Driven two-photon Jaynes–Cummings model with a Stark term: bounds on ⟨σz⟩

A doublet (σz = ±1, σ₊ = σ₋† = |↑⟩⟨↓|) couples to an untruncated oscillator a. In units of a's quantum,
H = a†a + 2.5σz − 0.25σz a†a + 0.25(a²σ₊ + a†²σ₋) + 1.5(σ₊ + σ₋).
Enclose ⟨σz⟩ in the lowest of the states that H connects to |0,↓⟩ (no quanta).

Bounds are rounded outwards (lower ones down, upper ones up), and pivots are rounded down. Widths come from the printed numbers.

a²σ₊ annihilates |0,↓⟩, and σ₊ and a†²σ₋ alternately generate |0,↓⟩, |0,↑⟩, |2,↓⟩, |2,↑⟩, |4,↓⟩, …. In this chain d(n) = ⟨n|H|n⟩ and β(n) = ⟨n−1|H|n⟩², counting sites from 0.
|2j,↓⟩: d(2j) = 2j − 2.5 + 0.25(2j) = 2.5j − 2.5, β(2j) = 0.0625(2j)(2j−1).
|2j,↑⟩: d(2j+1) = 2j + 2.5 − 0.25(2j) = 1.5j + 2.5, β(2j+1) = 2.25.
Thus d = −2.5, 2.5, 0, 4, 2.5, 5.5, 5, 7, … and β = 0, 2.25, 0.125, 2.25, 0.75, 2.25, 1.875, 2.25, ….

The lowest state is a trial state for H + εσz, whose lowest level therefore obeys E(ε) ≤ E(0) + ε⟨σz⟩. So E(0) is needed from above, and E(±ε) from below. The state ψ = (100, −28, 4, −1) has Σψ² = 10801 and Σdψ² = −25000 + 1960 + 4 = −23036, and the links subtract 2(2800√2.25 + 112√0.125 + 4√2.25) ≥ 8491.1, so ⟨H⟩ ≤ (−23036 − 8491.1)/10801 ≤ −2.9189. Its own value of σz, (−10000 + 784 − 16 + 1)/10801 ≈ −0.855, is no bound.

For ε = 0.05, d(2j) = 2.5j − 2.55 and d(2j+1) = 1.5j + 2.55. For any weight q > 0, a link can lower the energy by at most qψ(n)² + (β/q)ψ(n−1)², by a completed square. So H ≥ diag R, with R(n) = d(n) − q(n) − β(n+1)/q(n+1) and q(0) = 0. The weights q(2j) = 2j and q(2j+1) = 6.25 give
R(2j) = 2.5j − 2.55 − 2j − 0.36 = 0.5j − 2.91,
R(2j+1) = 1.5j + 2.55 − 6.25 − 0.0625(2j+1) = 1.375j − 3.7625.
Beyond site 3, R(n) ≥ R(4) = −1.91 ≥ x = −2.962, so there the pivots of H − x, eliminated inwards by p(n) = d(n) − x − β(n+1)/p(n+1), are at least q(n). From q(4) = 4, rounding down:
p(3): 7.012 − 0.75/4 → 6.8245
p(2): 2.912 − 2.25/6.8245 → 2.5823
p(1): 5.512 − 0.125/2.5823 → 5.4635
p(0): 0.412 − 2.25/5.4635 → 0.0001
All are positive, so E(0.05) ≥ −2.962.

For ε = −0.05, d(2j) = 2.5j − 2.45 and d(2j+1) = 1.5j + 2.45. The same q gives R(2j) = 0.5j − 2.81 and R(2j+1) = 1.375j − 3.8625. Beyond site 3, R(n) ≥ R(4) = −1.81 ≥ x = −2.8764, and from q(4) = 4:
p(3): 6.8264 − 0.75/4 → 6.6389
p(2): 2.9264 − 2.25/6.6389 → 2.5874
p(1): 5.3264 − 0.125/2.5874 → 5.278
p(0): 0.4264 − 2.25/5.278 → 0.0001
So E(−0.05) ≥ −2.8764.

Hence ⟨σz⟩ ≥ (−2.962 + 2.9189)/0.05 = −0.862 and ⟨σz⟩ ≤ (−2.9189 + 2.8764)/0.05 = −0.85. With more digits in the energies:
last site kept | ε | lower | upper | width/range of σz
1 | ±0.1 | −0.905 | −0.804 | 0.051
1 | ±0.01 | −1.31 | −0.40 | 0.46
1 | ±0.001 | −5.36 | 3.65 | 4.5
3 | ±0.1 | −0.8600 | −0.8504 | 0.0048
3 | ±0.01 | −0.8571 | −0.8536 | 0.0018
3 | ±0.001 | −0.868 | −0.843 | 0.013
6 | ±0.1 | −0.8599 | −0.8505 | 0.0047
6 | ±0.01 | −0.85582 | −0.85488 | 4.7e-4
6 | ±0.001 | −0.855396 | −0.855301 | 4.8e-5

The curvature −E″(0) ≈ 0.093 adds about 0.093|ε| to the width at small ε, while errors in the energies are divided by |ε|. From the row with last site 6 and ε = ±0.001, −0.855396 ≤ ⟨σz⟩ ≤ −0.855301.